The 5dπ level of SiF²²⁺ at R = 1.5 bohr

An electron in ℝ³ has H = −½Δ − 14/r_A − 9/r_B in atomic units, with A and B fixed 1.5 apart. In ξ = (r_A+r_B)/1.5 and η = (r_B−r_A)/1.5, 5dπ has axial angular momentum m = 1, 2 nodes in ξ and one node in η. We enclose the 5dπ eigenvalue E.

Bounds are rounded outwards (lower ones down, upper ones up). Gaps and percentages come from the printed numbers, unless stated otherwise.

At R = 0 the level is the 5d state of charge 23, at −529/50. 4pπ and 5dπ never cross, so at large R they end at −49/8 (n = 4 on A) and −98/25 (n = 5 on A), 5dπ with parabolic numbers n₁ = 2, n₂ = 1.

With E = −(8/9)p², 2r_Ar_B(H−E) splits into
X = −∂(ξ²−1)∂ + 1/(ξ²−1) + p²(ξ²−1) − 34.5ξ on ξ > 1 and Y = −∂(1−η²)∂ + 1/(1−η²) + p²(1−η²) − 7.5η on |η| < 1.
Let α be X's third eigenvalue, and β Y's second. Both grow with p, and they cancel at the p of 5dπ. So any p and λ with α ≥ λ ≥ −β prove E ≥ −(8/9)p², and the reverse inequalities prove the reverse.

For a lower bound take p = 3.06 and λ = −12.4, and put ν = 34.5/2p = 575/102 and x = 6.12(ξ−1). Expand in Laguerre functions, f = √x e^(−x/2) Σ cₖLₖ⁽¹⁾(x), whose squared norms go as the binomials C(k+1,1). X is the diagonal 12.24(k+1) − ν(ν−1) − 34.5, plus D†D with D = x d/dx + x/2 − 473/102, minus 3.06/(x+12.24). D†D is a sum of squares that link neighbouring k. The last term is −1/4 plus more squares, since f²x/(x+12.24) is the minimum of (f−d)² + xd²/12.24 over a second series d with coefficients dₖ. Dropping the squares that reach k ≥ 4 can only lower X + 12.4. It leaves a diagonal tail ≥ 12.7 and this form, exact in the proof and rounded here:
−36.25c₀² − 48.02c₁² − 35.31c₂² + 1.874c₃² + (4.137c₀ + 2c₁)² + 2(3.137c₁ + 3c₂)² + 3(2.137c₂ + 4c₃)² + 0.25(c₀ − d₀)² + 0.5(c₁ − d₁)² + 0.75(c₂ − d₂)² + (c₃ − d₃)² + 0.04085(d₀ − d₁)² + 0.1225(d₁ − d₂)² + 0.2451(d₂ − d₃)².
Gaussian elimination, here and below on the exact form, gives the pivots 0.291 (d₀), −19.1 (c₀), 0.658 (d₁), −20.7 (c₁), 1.10 (d₂), 13.7 (c₂), 1.19 (d₃), 2.34 (c₃). Each negative one counts an eigenvalue under λ, and with 2 negative pivots, α ≥ −12.4.

On series Σ (2l+1)uₗPₗ⁽¹⁾(η) of associated Legendre functions, Y − 12.4 has the form Σ C(l+1,2)[(2l+1)(l²+l−19.9)uₗ² + 7.5(l+2)(uₗ−uₗ₊₁)² + 9.3636(l+2)(l+3)(uₗ−uₗ₊₂)²/(2l+3)]. Dropping the squares that reach l ≥ 6 leaves a tail ≥ 22.1 and this symmetric 5×5 band matrix:
l | diagonal | to l+1 | to l+2 | pivot
1 | −8.727 | −22.5 | −22.47 | −8.73
2 | −15.74 | −90 | −80.26 | 42.3
3 | 192.9 | −225 | −187.3 | 226
4 | 764.3 | −450 | – | 251
5 | 2304 | – | – | 272
With one negative pivot, β ≥ 12.4 and E ≥ −(8/9)(3.06)² ≥ −8.33.

For an upper bound keep every square, but set the coefficients with k ≥ 4 or l ≥ 6 to zero, which can only raise α and β. At p = 3.02, λ = −12.8 and ν = 1725/302, X + 12.8 gives
−36.78c₀² − 49.41c₁² − 37.87c₂² − 2.176c₃² + (4.212c₀ + 2c₁)² + 2(3.212c₁ + 3c₂)² + 3(2.212c₂ + 4c₃)² + 4(1.212c₃)² + 0.25(c₀ − d₀)² + 0.5(c₁ − d₁)² + 0.75(c₂ − d₂)² + (c₃ − d₃)² + 0.04139(d₀ − d₁)² + 0.1242(d₁ − d₂)² + 0.2483(d₂ − d₃)² + 0.4139d₃²,
with pivots 0.291 (d₀), −19.0 (c₀), 0.660 (d₁), −20.9 (c₁), 1.10 (d₂), 12.6 (c₂), 1.60 (d₃), −3.24 (c₃), so α < −12.8. Y − 12.8 gives Σ C(l+1,2)[(2l+1)(l²+l−20.3)uₗ² + 7.5(l+2)(uₗ−uₗ₊₁)² + 9.1204(l+2)(l+3)(uₗ−uₗ₊₂)²/(2l+3)]:
l | diagonal | to l+1 | to l+2 | pivot
1 | −10.51 | −22.5 | −21.89 | −10.5
2 | −23.83 | −90 | −78.17 | 24.3
3 | 170.7 | −225 | −182.4 | 140
4 | 1074 | −450 | – | −122
5 | 3610 | – | – | 10361
With 2 negative pivots, β < 12.8 and E < −8.10.

Keeping N Laguerre and L Legendre terms, and tuning p, gives these bounds on E. The spreads are the distances between the two bounds on α, and on β, at the true p.
N | L | α spread | β spread | lower | upper | gap/(−E) | time
0 | 0 | – | – | −15.2 | none | – | 5 ms
4 | 3 | 0.3 | 3 | −8.87 | −8.04 | 10% | 8 ms
4 | 5 | 0.3 | 0.4 | −8.30 | −8.16 | 1.7% | 8 ms
5 | 7 | 0.0002 | 0.002 | −8.20084 | −8.20029 | 0.0067% | 9 ms
5 | 9 | 0.0002 | 5×10⁻⁶ | −8.200351 | −8.200317 | 0.00041% | 9 ms
6 | 9 | 1×10⁻⁶ | 5×10⁻⁶ | −8.2003358 | −8.2003344 | 1.7×10⁻⁵% | 9 ms
8 | 11 | 9×10⁻¹⁰ | 4×10⁻⁹ | −8.20033462313 | −8.20033462216 | 1.2×10⁻⁸% | 8 ms
The first row, with no squares, solves 12p + 17.25/p − 297.5625/p² = 36.25. With long cuts but one whole group of squares omitted, the bound is −10.4 without 7.5(1−η) (27% too low), −10.4 without D†D (27% too low), −9.95 without p²(1−η²) (21% too low) and −8.214 without the differences of the dₖ (0.17% too low).

Uncertified, the eigenfunctions of X and Y for 5dπ have ⟨ξ⟩ = 1.977, ⟨ξ²⟩ = 4.701, ⟨η⟩ = −0.082 and ⟨η²⟩ = 0.275. So ⟨1/r_A⟩ = (4/3)(1.977 − 0.082)/(4.701 − 0.275) = 0.571, ⟨1/r_B⟩ = (4/3)(1.977 + 0.082)/(4.701 − 0.275) = 0.620. Their unrounded values give ⟨−½Δ⟩ = 5.38 and, by the virial theorem, dE/dR = 1.9.

Stretching SiF²²⁺ in 5dπ, cuts that reach a gap of 0.01% before rounding give:
R | p | N | L | E
0.8 | 1.8 | 5 | 6 | [−9.7453, −9.7449]
1.5 | 3.0 | 5 | 7 | [−8.2009, −8.2002]
2.5 | 4.6 | 5 | 9 | [−6.7943, −6.7936]
4 | 6.8 | 5 | 12 | [−5.8460, −5.8454]
6 | 9.7 | 5 | 14 | [−5.2707, −5.2703]
12 | 18 | 5 | 19 | [−4.6331, −4.6328]